Metropolis dynamics of a binary source with two bits of memory

A doubly infinite stationary sequence of bits continues with a 1 after 00, 01, 10 and 11 with probabilities 3/4, 1/4, 1/4 and 1/4. Each site flips at the rate min(1, new probability/old probability). Bound the generator's gap Δ in equilibrium.

All bounds are rounded outwards (lower ones down, upper ones up), and the certificate's g − Σa is rounded down. The percentage width comes from the printed bounds, as does the percentage after “at least”, which is rounded down.

Minus the generator is H = Σhᵢ, where hᵢ flips site i (the dot), and is a projector times the sum g of its two rates:
context | 0 → 1 | 1 → 0 | g
00·00 | 1 | 1/27 | 28/27
00·01 10·00 | 1 | 1/3 | 4/3
00·10 00·11 01·00 11·00 | 1 | 1 | 2
01·01 10·10 10·11 11·01 | 1/9 | 1 | 10/9
01·10 01·11 10·01 11·10 11·11 | 1/3 | 1 | 4/3

Path coupling gives Δ ≥ κ if a one-site difference between two copies always heals faster, by κ, than it spreads. It spreads to a neighbour at the difference of that neighbour's two flip rates. The worst contexts, one for each net rate:
context | healing rate | spreading rates at offsets −2,−1,1,2 | net
0100·0110 | 4/3 | 8/9, 8/9, 2/3, 0 | −10/9
1010·0101 | 4/3 | 2/3, 2/3, 2/3, 2/3 | −4/3
0010·0010 | 4/3 | 8/27, 2/3, 8/9, 8/9 | −38/27
0100·0101 | 4/3 | 8/9, 8/9, 2/3, 2/3 | −16/9
0100·0010 | 28/27 | 8/9, 8/9, 8/9, 8/9 | −68/27
So it fails.

On 2 free sites (in parentheses) between fixed ones, the slowest blocks of H are
00(00,01,10,11)00: [[54,−27,−27,0], [−1,28,0,−27], [−1,0,28,−27], [0,−27,−27,54]]/27, eigenvalues 0, 28/27, 2, 82/27
00(00,01,10,11)01 (and 1 more with this spectrum): [[54,−27,−27,0], [−9,36,0,−27], [−1,0,4,−3], [0,−27,−27,54]]/27, characteristic polynomial x(x − 2)(81x² − 282x + 136), eigenvalues 0, (47 − √985)/27, 2, (47 + √985)/27
00(00,01,10,11)10 (and 3 more with this spectrum): [[6,−3,−3,0], [−3,6,0,−3], [−1,0,2,−1], [0,−3,−3,6]]/3, characteristic polynomial x(x − 2)(3x² − 14x + 12), eigenvalues 0, (7 − √13)/3, 2, (7 + √13)/3
01(00,01,10,11)10 (and 3 more with this spectrum): [[2,−1,−1,0], [−9,12,0,−3], [−9,0,12,−3], [0,−9,−9,18]]/9, characteristic polynomial x(3x − 4)(27x² − 96x + 68), eigenvalues 0, (16 − 2√13)/9, 4/3, (16 + 2√13)/9
10(00,01,10,11)01: [[18,−9,−9,0], [−3,4,0,−1], [−3,0,4,−1], [0,−9,−9,18]]/9, eigenvalues 0, 4/9, 2, 22/9

On 3 free sites, the slowest blocks of H are
01(000,001,010,011,100,101,110,111)01 (and 3 more with this spectrum): [[27,−9,−9,0,−9,0,0,0], [−3,5,0,−1,0,−1,0,0], [−3,0,7,−1,0,0,−3,0], [0,−9,−9,21,0,0,0,−3], [−9,0,0,0,21,−3,−9,0], [0,−9,0,0,−9,21,0,−3], [0,0,−9,0,−9,0,19,−1], [0,0,0,−9,0,−9,−9,27]]/9, eigenvalues 0, 0.503, 1.22, 1.93, 2.38, …
10(000,001,010,011,100,101,110,111)01: [[81,−27,−27,0,−27,0,0,0], [−9,45,0,−27,0,−9,0,0], [−1,0,7,−3,0,0,−3,0], [0,−27,−27,57,0,0,0,−3], [−9,0,0,0,45,−9,−27,0], [0,−27,0,0,−27,63,0,−9], [0,0,−27,0,−27,0,57,−3], [0,0,0,−27,0,−27,−27,81]]/27, eigenvalues 0, 0.565, (17 − √85)/9, 2.25, 2.37, …

A short certificate, checked exactly, is M = 0.5{h₁,h₂} + 0.5{h₂,h₃} + {h₁,h₃} + ΣᵢΣ_P aᵢ(P) g(P) Pᵢ ≥ 0, where h = Σg(P) P, with one projector P for each context:
context | g | a₁, a₂, a₃ | g − Σa
00·00 | 28/27 | 0.37, 0.2, 0.38 | 0.0870
00·01 | 4/3 | 0, 0.32, 0.93 | 0.0833
00·10 | 2 | 0.54, 0.56, 0.82 | 0.08
00·11 | 2 | 0.95, 0.1, 0.87 | 0.08
01·00 | 2 | 0.82, 0.56, 0.54 | 0.08
01·01, 10·10 | 10/9 | 0.3, 0.42, 0.31 | 0.0811
01·10 | 4/3 | 0.6, 0.05, 0.6 | 0.0833
01·11 | 4/3 | 0, 1.4, −0.15 | 0.0833
10·00 | 4/3 | 0.92, 0.3, 0.03 | 0.0833
10·01 | 4/3 | 0.6, 0.1, 0.55 | 0.0833
10·11 | 10/9 | 0.8, −0.15, 0.38 | 0.0811
11·00 | 2 | 0.9, 0.11, 0.91 | 0.08
11·01 | 10/9 | 0.4, −0.15, 0.78 | 0.0811
11·10 | 4/3 | −0.2, 1.4, 0.05 | 0.0833
11·11 | 4/3 | 0.3, 0.7, 0.25 | 0.0833
The anticommutators have total weight 1 at each distance up to 2, as in H², and farther terms commute and have products ≥ 0. So the translates of M add up to at most H² − 0.08H, and Δ ≥ 0.08.

The transfer matrix on 00, 01, 10, 11 is [[1,3,0,0], [0,0,3,1], [3,1,0,0], [0,0,3,1]]/4. From x(x − 1)(8x² + 4x + 3) = 0 its top eigenvalue is 1, with left vector (3, 3, 3, 1) and right (1, 1, 1, 1). So P(000) = 3/40, P(001) = 9/40, P(010) = 9/40, P(011) = 3/40, P(100) = 9/40, P(101) = 3/40, P(110) = 3/40, P(111) = 1/40.

Upper bounds. A test function Σₓe^(ikx)uₓ gives Δ ≤ f/S, its Dirichlet form over its variance, per site. Below, [w] is 1 where the string w occurs and 0 elsewhere. For u = [0] at k = 2π/3, f sums probability × rate × |change|² over one direction of each move that contributes: 0(1→0)1 3/40 × 1 × 1; 00(1→0)00 81/640 × 1/27 × 1; 00(1→0)01 27/640 × 1/3 × 1; 10(1→0)00 27/640 × 1/3 × 1; 10(1→0)01 9/640 × 1 × 1; 1(1→0) 1/10 × 1 × 1. S is the Fourier sum of the covariances at all distances, and both come from unrounded values. The best few distinct bounds from each length of string, with k the best multiple of π/2 or π/3 for each u:
u | mean | covariance at distance 0, 1, … | k | S | f | Δ ≤
[0] | 3/5 | 6/25, −3/50, −3/50 | 2π/3 | 18/35 | 71/320 | 0.432
[00] | 3/10 | 21/100, −3/200, −57/800 | 2π/3 | 57/140 | 63/320 | 147/304
[01] | 3/10 | 21/100, −9/100, −27/800 | 2π/3 | 69/140 | 19/64 | 0.603
[001] | 9/40 | 279/1600, −81/1600, −81/1600 | 2π/3 | 909/2240 | 171/640 | 133/202
[010] | 9/40 | 279/1600, −81/1600, −27/3200 | 2π/3 | 171/448 | 117/640 | 91/190
[1001] | 27/160 | 0.140, −729/25600, −729/25600, 0.0427 | 2π/3 | 297/896 | 159/1024 | 371/792
Optimizing u on 3, 4, 5, 7, 9 sites (4, 8, 16, 64, 256 parameters, 0.7 s) gives Δ ≤ 0.347, 0.336, 0.332, 0.330, 0.329 at k = 5π/8.

Lower bounds. Let εₘ be the least nonzero level of m consecutive terms with the worst fixed boundary. Terms more than 2 apart commute, so their products are ≥ 0, and ‖h‖ ≤ 2. Squaring the block and adding its translates, as Knabe did, then gives Δ ≥ (mεₘ − 2² × 2)/(m − 2), which no length below makes positive. More flexibly, a semidefinite program makes Σᵢⱼhᵢhⱼ/(m − |i − j|) − γΣhᵢ/m + Y⊗1 − 1⊗Y ≥ 0 on the block, where Y acts on the excited states of m − 1 terms, within each class of strings that they connect. Over all translates Y cancels and only distant products are missing, so H² ≥ γH and Δ ≥ γ.
m | largest matrix | εₘ ≥ | that boundary | unknowns in Y | γ | seconds
3 | 8 | 0.5026 | 01…01 | 96 | 0.183 | 0.09
4 | 16 | 0.4721 | 00…01 | 448 | 0.253 | 0.2
5 | 32 | 0.3877 | 10…01 | 1920 | 0.285 | 3
6 | 64 | 0.4060 | 01…01 | 7936 | 0.305 | 81
7 | 128 | 0.3806 | 00…00 | – | not run | 0.1
8 | 256 | 0.3624 | 10…01 | – | not run | 0.5

What mattered at m = 5. Each version of that inequality is limited by a worst block state (uncertified), whose products at distance 0, 1, … add up to about the best γ, in units of its energy. With Y = 0 it has 22, 23, 11, 23, 22% (100% in all before rounding) of its energy on successive terms, whereas Y forces equal shares.
version | % of its energy in the leading contexts | products by distance | γ
Y = 0 | 00·01: 21, 10·00: 21, 01·01: 13, 10·10: 13, the rest: 32 | 1.3950, −0.8221, −0.5827, 0.0201, 0.0031 | 0.0134
no products beyond distance 2 | 01·01: 16, 10·10: 16, 00·10: 14, 01·00: 14, the rest: 40 | 1.453, −0.706, −0.522 | 0.225
full | 00·10: 16, 01·00: 16, 01·01: 14, 10·10: 14, the rest: 40 | 1.501, −0.687, −0.561, 0.023, 0.011 | 0.285

So 0.305 ≤ Δ ≤ 0.329, a width of 7.3% of the upper bound. The level ε₈ exceeds Δ by at least 10%.